Lower bounds from smaller clusters, for d K⁺ d̄ μ⁻

Four point charges move in continuous three-dimensional space, with H = Σ pᵢ²/2mᵢ + Σᵢ<ⱼ qᵢqⱼ/rᵢⱼ and ħ = 1. Particles 1 to 4 are d, d̄, K⁺, μ⁻, with charges +1, −1, +1, −1 and masses 17.75, 17.75, 4.672, 1 in muon masses, so that energies are in muonic hartree. Only Coulomb forces act, and nothing decays. E is the bottom of the spectrum, at zero total momentum. Labels such as 12 name groups of particles. Bound E by splitting H.

Bounds are rounded outwards (lower ones down, upper ones up), with the hydrogen molecules' inverse masses and each ν in the sums over pairs rounded down. Gaps, and percentages of them, come from the printed numbers.

If H is split into pieces, E is at least the sum of their ground energies. An attraction −g/r with kinetic energy νk²/2, where the momentum k is conjugate to the separation, has the ground energy −g²/(2ν). An isolated pair has ν = 1/mᵢ + 1/mⱼ:
attracting pairs | g | ν | energy alone
12 | 1 | 1/17.75 + 1/17.75 | −4.438
14 | 1 | 1/17.75 + 1 | −0.4733
23 | 1 | 1/17.75 + 1/4.672 | −1.849
34 | 1 | 1/4.672 + 1 | −0.4118

Drop the repulsions (13, 24) and divide each particle's kinetic energy equally among its attractions. Rounded down, the pairs get ν₁₂ = 0.05633; ν₁₄ = 0.5281; ν₂₃ = 0.1351; ν₃₄ = 0.6070, so E ≥ −½[1/0.05633 + 1/0.5281 + 1/0.1351 + 1/0.6070] ≥ −14.348. Better, particle 1 gives all to 12; 2 gives all to 12; 3 gives all to 23; 4 gives 0.5 to 14 and 0.5 to 34. Then ν₁₂ = 0.1126; ν₁₄ = ν₃₄ = 0.5; ν₂₃ = 0.2140, and E ≥ −½[1/0.1126 + 2 × 1/0.5 + 1/0.2140] ≥ −8.777.

At zero total momentum p₁ can be eliminated, and any combination Σcₙpₙ with cⱼ − cᵢ = 1 (and c₁ = 0) is conjugate to the separation of i and j. A semidefinite program picks
k₁₂ = p₂ + 0.645p₃ + 0.478p₄, ν₁₂ = 0.1111
k₁₄ = 0.018p₂ + 0.062p₃ + p₄, ν₁₄ = 0.568
k₂₃ = −0.072p₂ + 0.928p₃ + 0.231p₄, ν₂₃ = 0.246
k₃₄ = −0.006p₂ − 0.128p₃ + 0.872p₄, ν₃₄ = 0.589
To three decimals, Σνk² is 0.113p₂² + 0.27p₃² + 1.054p₄² + 0.113p₂·p₃ + 0.112p₂·p₄ + 0.113p₃·p₄, and twice the kinetic energy is 0.113p₂² + 0.27p₃² + 1.056p₄² + 0.113p₂·p₃ + 0.113p₂·p₄ + 0.113p₃·p₄. Unrounded, the latter minus the former is positive semidefinite. So E ≥ −½[1/0.1111 + 1/0.568 + 1/0.246 + 1/0.589] ≥ −8.263.

A triple can also keep part of a repulsion. Each takes a positive part of the kinetic form, which fixes its three ν (rounded here, with their shares of the isolated values; the rest of each is spent in triples that lack that pair). Its energy is at least inf (hφ)/φ for its Hamiltonian h and any φ > 0 (Barta). Here log φ is a polynomial of 255 terms in compactified distances, and Bernstein expansions verify the infimum. With optimized shares:
124: potential −0.44/r₁₂ − 0.94/r₁₄ + 0.93/r₂₄, with ν₁₂ = 0.04977 (44%), ν₁₄ = 0.22714 (22%), ν₂₄ = 0.08692 (8.2%). Its pair 12 alone would have −1.945, and the triple is above −1.9604.
123: potential −0.56/r₁₂ − 0.95/r₂₃ + 0.94/r₁₃, with ν₁₂ = 0.06289 (56%), ν₂₃ = 0.18099 (67%), ν₁₃ = 0.06933 (26%). Its pair 12 alone would have −2.493, and the triple is above −2.5108.
234: potential −0.05/r₂₃ − 0.56/r₃₄ + 0.07/r₂₄, with ν₂₃ = 0.04862 (18%), ν₃₄ = 0.66287 (55%), ν₂₄ = 0.40427 (38%). Its pair 34 alone would have −0.2365, and the triple is above −0.2396.
134: potential −0.06/r₁₄ − 0.44/r₃₄ + 0.06/r₁₃, with ν₁₄ = 0.3703 (35%), ν₃₄ = 0.5286 (44%), ν₁₃ = 0.0141 (5.2%). Its pair 34 alone would have −0.1831, and the triple is above −0.1838.
So E ≥ −1.9604 − 2.5108 − 0.2396 − 0.1838 ≥ −4.895.

Alternatively, keep all six forces. At each distance R of its nuclei, a hydrogen molecule's electrons lie above the clamped curve W(R), which includes 1/R and is bounded below separately. Let −ε(s) be the resulting lower bound on the nuclear motion sk²/2 + W, so that ε(0) = 1.1746. Let 2 and 4 play the molecule's electrons, with an inverse mass of at least a = 0.05633, and keep only the relative motion of 1 and 3, whose inverse masses, rounded down, add up to ν = 0.27033. Scaling gives s = ν/a ≥ 4.7, and E ≥ −ε/a = −1.0118/0.05633 ≥ −17.963. Better, give a share θ of the whole potential to this molecule, with a = 0.05633, and the rest to a second, of opposite charges, in which 1 and 3 play the electrons, with inverse mass b = 0.05633. What is left lets the nuclei vibrate with s = (0.27033 − 2b)/a ≥ 2.7 and (1.05633 − 2a)/b ≥ 16. So E ≥ −1.0118θ²/a − 1.0118(1 − θ)²/b, whose maximum, near θ = 0.500, is at least −8.982. The value ε = 1.0118 isn't set by the well, but is all that is proved about W beyond R = 170.

From above, the separately calculated fragments 12 + 34 give E ≤ −4.849, which 200 correlated Gaussians don't improve. Relative to that energy:
pieces | E ≥ | gap | seconds
pairs, equal shares | −14.348 | 196% | –
pairs, tuned shares | −8.777 | 81% | –
pairs, mixed momenta | −8.263 | 70% | 0.06
triples | −4.895 | 0.95% | 92
one hydrogen molecule | −17.963 | 270% | –
two hydrogen molecules | −8.982 | 85% | –
Thus −4.895 ≤ E ≤ −4.849, from the row for triples. Triples close 99% of the gap that pairs leave.

The rest is uncertified. The triples' own trial energies add up to −4.858, so up to about 80% of their gap comes from bounding them, and the rest from the splitting. With the repulsions dropped, the best triples would give about −8.16. The last column is the loss, relative to |E|, of the best splitting without that triple and its copies.
triple | loss without it
124 | 11%
123 | 35%
234 | under 0.5%
134 | under 0.5%